Three quarks of masses 1, 8 and 8 with linear forces alone

In the 3D continuum (ħ = 1), with no exchange symmetry imposed, H = p₁²/2 + p₂²/16 + p₃²/16 + Σ rᵢⱼ. Bound the lowest energy E at zero total momentum.

Final and intermediate bounds are rounded outwards (lower ones down, upper ones up), with their coefficients rounded in the safe direction. Gaps come from the printed numbers.

1. Sharing the kinetic energy. Each of these momenta is conjugate to its pair's separation, and is squared using p₁ + p₂ + p₃ = 0:
k₁₂ = 0.8p₁ − p₂/5, k₁₂² = 0.8p₁² + p₂²/5 − 0.16p₃²
k₁₃ = 0.8p₁ − p₃/5, k₁₃² = 0.8p₁² − 0.16p₂² + p₃²/5
k₂₃ = p₂/2 − p₃/2, k₂₃² = −p₁²/4 + p₂²/2 + p₃²/2
The kinetic energy is at least 0.327k₁₂² + 0.327k₁₃² + 0.0988k₂₃², term by term:
p₁²: 0.8·0.327 + 0.8·0.327 − (1/4)·0.0988 ≤ 1/2
p₂²: 0.2·0.327 − 0.16·0.327 + (1/2)·0.0988 ≤ 1/16
p₃²: −0.16·0.327 + 0.2·0.327 + (1/2)·0.0988 ≤ 1/16

2. The pairs. H is at least the sum of three pair Hamiltonians, each its ak² plus its potential. If φu > 0 and Q = r(h − ε)(φu)/φ ≥ 0, then h ≥ ε, by Barta's inequality. The polynomial u is the series solution of Q = 0, cut off and rounded down.
As 0.327 ≥ 1/3.06, pairs 12 and 13 are each at least h/3.06, with h = −∇² + 3.06r.
ε = 4.79, φ = exp(−2.8r): Q = −ru″ − (2 − 5.6r)u′ + (5.6 − 12.63r + 3.06r²)u.
Then u = 1 + 2.8r + 3.12r² + 1.67r³ gives Q ≥ 0.01r + 0.072r² + 6.570r³ − 11.55r⁴ + 5.110r⁵ ≥ 0, as 11.55² ≤ 4·6.570·5.110.
As 0.0988 ≥ 1/10.2, pair 23 is at least h/10.2, with h = −∇² + 10.2r.
ε = 10.69, φ = exp(−4.1r): Q = −ru″ − (2 − 8.2r)u′ + (8.2 − 27.5r + 10.2r²)u.
Then u = 1 + 4.1r + 6.62r² + 5.02r³ gives Q ≥ 0.02r + 0.062r² + 24.42r³ − 70.53r⁴ + 51.20r⁵ ≥ 0, as 70.53² ≤ 4·24.42·51.20.
So E ≥ 4.79/3.06 + 4.79/3.06 + 10.69/10.2 ≥ 4.178.

3. A Gaussian. Take ψ = exp(−(r₁₂² + r₁₃² + 4r₂₃²)/2), and read its coefficients as conductances, with Laplacian
L = [2, −1, −1; −1, 5, −4; −1, −4, 5].
With node 3 grounded, its inverse is [5, 1; 1, 2]/9.
The resistances Rᵢⱼ are 5 (12), 5 (13) and 2 (23), over 9. Each component of rᵢⱼ has the variance Rᵢⱼ/2, so ⟨r⟩ = 2√(R/π) and ⟨1/r⟩ = 2/√(πR), while ⟨pᵢ²⟩ = 3Lᵢᵢ/2. The kinetic energy is (3/4)(2 + 5/8 + 5/8) = 39/16, and Σ⟨r⟩ = 2(√5 + √5 + √2)/√(9π) ≤ 2.2141.

4. The upper bound. Stretching that state by t gives ⟨H⟩ ≤ 39/(16t²) + 2.2141t. At t = 1.3, E ≤ 4.321.

Result: 4.178 ≤ E ≤ 4.321. The gap is 9.9% of the trial state's kinetic energy, (39/16)/1.3² ≈ 1.44. Exact pair levels, which guided each ε, would give 4.299, and a basis of Gaussians gives 4.309 (both uncertified).

Second case. With no exchange symmetry imposed, H = p₁²/2 + p₂²/16 + p₃²/16 + Σ (rᵢⱼ − 1/(4rᵢⱼ)).

1. Sharing the kinetic energy. As in the last case.

2. The pairs.
As 0.327 ≥ 1/3.06, pairs 12 and 13 are each at least h/3.06, with h = −∇² − 0.765/r + 3.06r.
ε = 3.84, φ = exp(−3r): Q = −ru″ − (2 − 6r)u′ + (5.235 − 12.84r + 3.06r²)u.
Then u = 1 + 2.617r + 2.760r² + 1.418r³ gives Q ≥ 0.001 + 0.001995r + 0.01032r² + 5.5168r³ − 9.7616r⁴ + 4.3390r⁵ ≥ 0, as 9.7616² ≤ 4·5.5168·4.3390.
As 0.0988 ≥ 1/10.2, pair 23 is at least h/10.2, with h = −∇² − 2.55/r + 10.2r.
ε = 5.51, φ = exp(−4.7r): Q = −ru″ − (2 − 9.4r)u′ + (6.85 − 27.6r + 10.2r²)u.
Then u = 1 + 3.425r + 4.676r² + 2.967r³ gives Q ≥ 0.00025r + 0.0054r² + 9.8707r³ − 34.194r⁴ + 30.263r⁵ ≥ 0, as 34.194² ≤ 4·9.8707·30.263.
So E ≥ 3.84/3.06 + 3.84/3.06 + 5.51/10.2 = 3.05.

3. A Gaussian. Take ψ = exp(−(r₁₂² + r₁₃² + 4r₂₃²)/2), and read its coefficients as conductances, with Laplacian
L = [2, −1, −1; −1, 5, −4; −1, −4, 5].
With node 3 grounded, its inverse is [5, 1; 1, 2]/9.
The resistances Rᵢⱼ are 5 (12), 5 (13) and 2 (23), over 9. The kinetic energy is (3/4)(2 + 5/8 + 5/8) = 39/16, Σ⟨1/r⟩ = 2√(9/π)·(1/√5 + 1/√5 + 1/√2) ≥ 5.4214, and Σ⟨r⟩ = 2(√5 + √5 + √2)/√(9π) ≤ 2.2141.

4. The upper bound. Stretching that state by t gives ⟨H⟩ ≤ 39/(16t²) + 2.2141t − 1.3553/t. At t = 1.14, E ≤ 3.211.

Result: 3.05 ≤ E ≤ 3.211. The gap is 8.6% of the trial state's kinetic energy, (39/16)/1.14² ≈ 1.88. Exact pair levels would give 3.134, and a basis of Gaussians gives 3.159 (both uncertified).